²⁸Si in the p1/2–s1/2–d5/2 shell model with a Gaussian force, spin 3

²⁸Si is modelled as eight protons and eight neutrons outside an inert ¹²C core, in the finite basis of the orbits 0p1/2, 1s1/2 and 0d5/2 at ε = 0, 3.1 and 3.9 MeV. They interact only through the force v exp(−r₁₂²/(0.8 b)²), for oscillator orbitals of length b, with v = −40, −40, 0 and 0 MeV in triplet-even, singlet-even, triplet-odd and singlet-odd states. Bound E, the lowest of the 64 levels with spin I = 3 and either parity.

Bounds are rounded outwards (lower ones down, upper ones up). Gaps come from the printed numbers, and each set of other percentages is rounded to sum to 100%.

Diagonal elements of the interaction V, in MeV:
p1/2–p1/2, J = 0, 1: −1.53, −2.04
p1/2–s1/2, J = 0, 1: −2.27, −1.51 (T = 0) and 0, −0.76 (T = 1)
p1/2–d5/2, J = 2, 3: −2.16, −1.69 (T = 0) and −0.04, −1.22 (T = 1)
s1/2–s1/2, J = 0, 1: −2.06, −2.06
s1/2–d5/2, J = 2, 3: −0.69, −1.74 (T = 0) and −1.04, 0 (T = 1)
d5/2–d5/2, J = 0…5: −2.34, −1.33, −0.71, −0.96, −0.37, −1.87
Between J = 0 pairs in p1/2, s1/2, d5/2, V ≈ [−1.53, −0.44, −1.55; −0.44, −2.06, −0.76; −1.55, −0.76, −2.34].

Average over all determinants of protons (p1/2)² (s1/2)² (d5/2)⁴, neutrons (p1/2)² (s1/2)² (d5/2)⁴. Pair counts times means of the unrounded V, isospin 0 then 1, are 3·(−2.0420) + 3·(−1.5275) for p1/2–p1/2, 4·(−1.7004) + 12·(−0.5668) for p1/2–s1/2, 8·(−1.8842) + 24·(−0.7255) for p1/2–d5/2, 3·(−2.0580) + 3·(−2.0580) for s1/2–s1/2, 8·(−1.3018) + 24·(−0.4339) for s1/2–d5/2 and (28/3)·(−1.4859) + (56/3)·(−0.6165) for d5/2–d5/2. With Σε = 43.6, this centroid, taken without regard to spin, is −71.75.

H is the sum over 120 pairs of V + (ε₁ + ε₂)/15, whose lowest eigenvalues, with their (J, T), are at least −3.607 (0⁺, 1), −2.628 (1⁺, 0), −2.061 (0⁻, 0) and −1.904 (2⁻, 0). So E ≥ 120·(−3.607) ≥ −432.84.

Minimizing ⟨H⟩ over two-body density matrices that obey necessary conditions gives a lower bound. Coupled to good angular momentum, the matrix has 30 entries, with ⟨I²⟩ = 12 (which fixes the spin only on average). D, Q and G require ⟨O†O⟩ ≥ 0 for O = aa, a†a† and a†a, and T1 and T2 require ⟨O†O + OO†⟩ ≥ 0 for a†a†a† and a†a†a, in blocks labelled by the rank, parity and isospin of O. Where a row's optimum clearly violates a block not yet imposed, one is named.
conditions | blocks, largest size | E ≥ | gap | violated eigenvalue | time
D | 16, 3 | −340.89 | 6800% | G(1⁺, 0): −19 | 20 ms
DQ | 32, 3 | −81.34 | 212% | G(1⁺, 0): −0.22 | 30 ms
DG | 36, 3 | −81.15 | 208% | Q(3⁺, 0): −0.25 | 30 ms
DQG | 52, 3 | −78.31 | 136% | T2(5/2⁺, 1/2): −0.095 | 40 ms
+T1 | 75, 8 | −78.31 | 136% | T2(5/2⁺, 1/2): −0.095 | 70 ms
+T2 | 102, 24 | −77.18 | 107% | – | 0.2 s
From above, diagonalization in the better parity sector (88 states, 0.1 s) gives −72.97. So −77.18 ≤ E ≤ −72.97 MeV, with the lower bound from the +T2 row, whose own certificate isn't printed. Gaps to that upper bound are shares of 3.94 MeV, the depth of V's lowest eigenvalue.

In the trial state, the DQG certificate's squares make up its gap of 5.34 MeV (G 69%, Q 31%). Of its 20 G blocks, these matter most. Listed, from unrounded values, are the lowest eigenvalue at the DQ optimum, the MeV lost if the block is dropped, its squares' value in the trial state, and the main transitions in its leading square.
block | eigenvalue | loss | value | transitions
(0⁺, 1) | 0.03 | 0.82 | 0.01 | 63% d5/2→d5/2, 21% p1/2→p1/2, 16% s1/2→s1/2
(3⁻, 0) | −0.08 | 0.11 | 0.13 | 95% d5/2→p1/2, 5% p1/2→d5/2
(3⁺, 0) | −0.20 | 0.057 | 0.98 | 45% d5/2→s1/2, 39% d5/2→d5/2, 16% s1/2→d5/2
(5⁺, 0) | −0.17 | 0.024 | 1.01 | 100% d5/2→d5/2
(1⁻, 0) | −0.11 | 0.024 | 0.14 | 91% s1/2→p1/2, 9% p1/2→s1/2
(2⁺, 0) | −0.20 | 0.021 | 0.25 | 69% d5/2→s1/2, 31% s1/2→d5/2
(1⁺, 0) | −0.22 | 0.017 | 0.19 | 94% p1/2→p1/2, 6% s1/2→s1/2
(1⁺, 1) | −0.15 | 0.0061 | 1.00 | 41% d5/2→d5/2, 38% p1/2→p1/2, 21% s1/2→s1/2

The orbits' occupations (uncertified), and the number of pairs in the fullest J = 0 isotriplet:
optimum | p1/2 | s1/2 | d5/2 | pairs
DQ | 3.87 | 3.55 | 8.57 | 5.22
DQG | 3.96 | 3.54 | 8.50 | 3.66
+T1 | 3.96 | 3.54 | 8.50 | 3.66
+T2 | 3.96 | 3.70 | 8.33 | 3.28
diagonalization | 3.99 | 3.27 | 8.75 | 2.99

The lowest level of each of these spins, with the same H, has these two lower bounds and upper bound:
I | DQG | +T2 | E ≤
0 | −78.53 | −77.91 | −77.68
1 | −78.55 | −77.85 | −72.71
2 | −78.47 | −77.59 | −76.29
3 | −78.31 | −77.18 | −72.97
4 | −77.78 | −76.60 | −75.17
5 | −77.05 | −75.83 | −72.92
6 | −76.09 | −74.86 | −73.28
These figures can't order I = 1 against I = 0. Above the I = 0 level, I = 2 lies at 0.09 to 1.62, I = 4 lies at 1.08 to 2.74 and I = 6 lies at 2.82 to 4.63 MeV, and I = 3 and 5 lie above it too. A mixture of the I = 0 and 6 trial states has the same ⟨I²⟩ as I = 3 and an energy of at most −76.42, so no further positivity condition could lift that spin's bound above that energy.